6 + 12 unequal charges on the sphere S² with the Riesz repulsion 1/r²

18 classical particles lie on the unit sphere in ℝ³: 6 of kind A with charge q = 1 and 12 of kind B with charge q = 3. A pair at chord distance r has the energy qq′ times 1/r². Enclose the lowest total energy E₀.

Bounds are rounded outwards (lower ones down, upper ones up). Unless stated otherwise, gaps come from the printed bounds, and shares of the gap are rounded so that they add up.

With t = x·y = 1 − r²/2, two unit charges have f(t) = 1/(2 − 2t). The zonal polynomials of S² are P₁ = t, P₂ = (3t² − 1)/2, P₃ = (5t³ − 3t)/2, P₄ = (35t⁴ − 30t² + 3)/8, … By the addition theorem, Σ_ij z_i z_j P_k(t_ij) ≥ 0 for any weights z.

First take z = q. Then any h = Σ c_k P_k ≤ f with c₁, c₂, … ≥ 0 gives E₀ ≥ [1764c₀ − 114h(1)]/2, as Σq = 42 and Σq² = 114. That is the Delsarte–Yudin problem for M = 294/19 ≈ 15.474 equal particles. If their low multipoles vanished, a particle's partners would have Σ t^j = M⟨t^j⟩ − 1, with the uniform average ⟨t^j⟩, that is −1, 4.1579, −1, 2.0947, −1, 1.2105, … The best h of degree m touches f at the nodes t of their Gauss or Radau rule, with weights w, and proves 57 Σ w f. The table uses the unrounded t and w.
m | t (w) | f(t) | lower bound
1 | −0.069 (14.47) | 0.4677 | 385
2 | −1 (3.56), 0.234 (10.92) | 0.2500, 0.6531 | 457.0
3 | −0.619 (6.99), 0.445 (7.48) | 0.3088, 0.9003 | 507.0
4 | −1 (1.49), −0.380 (7), 0.527 (5.98) | 0.2500, 0.3624, 1.056 | 525.9
5 | −0.829 (3.31), −0.198 (5.97), 0.564 (5.19) | 0.2734, 0.4172, 1.146 | 532.80

A single h touches f at the same t for all pairs, whatever their charges. Instead give pairs of the kinds a and b their own h_ab = c_ab + Σ G_k[a, b] P_k ≤ f. If the matrices G_k are positive semidefinite, each multipole term T_k = ½ Σ_ij q_i q_j G_k[a_i, a_j] P_k(t_ij) is nonnegative, and E is a constant plus Σ_pairs qq′(f − h_ab) + Σ T_k. A certificate of degree 4, checked in interval arithmetic, is
h_AA = 0.83279 + 1.2737 P₁ + 1.0828 P₂ + 0.7836 P₃ + 0.3917 P₄
h_AB = 0.81878 + 1.1154 P₁ + 0.8628 P₂ + 0.5229 P₃ + 0.2067 P₄
h_BB = 0.78339 + 0.9768 P₁ + 0.6876 P₂ + 0.3533 P₃ + 0.1091 P₄
The G_k pass an exact positivity test, with determinants 3.3×10⁻⁵, 0.00011, 0.0034, 9.6×10⁻⁶. The constant is qq′c_ab for each pair, less ½q² Σ_k G_k[a, a] for each particle:
E₀ ≥ 15 × 0.83279 + 216 × 0.81878 + 594 × 0.78339 − 3 × 3.5318 − 54 × 2.1268 = 529.23939.

Semidefinite programs give the best certificates. The middle columns are the dual optimum's nearest shell with at least 0.05 partners, as t (partners), and are uncertified.
degree | A around A | A around B | B around B | lower bound | seconds
1 | 0.016 (5) | −0.033 (6) | −0.084 (11) | 386 | 0.09
2 | 0.353 (2.96) | 0.286 (4.67) | 0.212 (8.25) | 457.7 | 0.1
4 | 0.699 (3.2) | 0.604 (2.09) | 0.488 (4.83) | 529.29 | 0.2
5 | 0.772 (1.89) | 0.661 (1.81) | 0.516 (4.29) | 538.53 | 0.3
7 | 0.802 (0.12) | 0.681 (2.13) | 0.511 (4.05) | 540.04 | 0.3
12 | 0.147 (1.89) | 0.678 (2.17) | 0.53 (3.66) | 540.817 | 0.6
20 | 0.168 (1.61) | 0.678 (2.17) | 0.53 (3.67) | 540.821 | 1.1

The best of 800 numerical descents (point group D3h) has its nearest pairs in these ranges (up to four in a row).
pairs | t (partners) | energy of all such pairs
A around A | 0.38 (1), −0.04 (2), −0.65 (2) | 7.139
A around B | 0.7 to 0.69 (2), 0.03 to −0.02 (1.5), −0.22 (1), −0.74 (1) | 176.753
B around B | 0.56 to 0.5 (3.5), 0.43 (0.5), −0.02 (2), −0.35 (0.5) | 357.765
So 540.821 ≤ E₀ ≤ 541.657. Relative to the upper bound, the gap is 1.6% with a single h of degree 5, and with matrices 29% at degree 1, 16% at 2, 2.3% at 4, 0.58% at 5, 0.30% at 7, 0.16% at 12 and 0.15% at 20.

From unrounded values, the last gap comes from f − h on BB pairs (24%), T₅ (20%), f − h on AB pairs (16%), T₇ (12%) and other terms, each no larger (28% in all). In the degree-20 certificate, the top eigenvectors of G₁, G₂, …, times the charges, weight a B 2.47, 2.18, 1.83, 1.42, 0.96, 0.43, −0.2, −1.02 times as much as an A, against the charge ratio 3.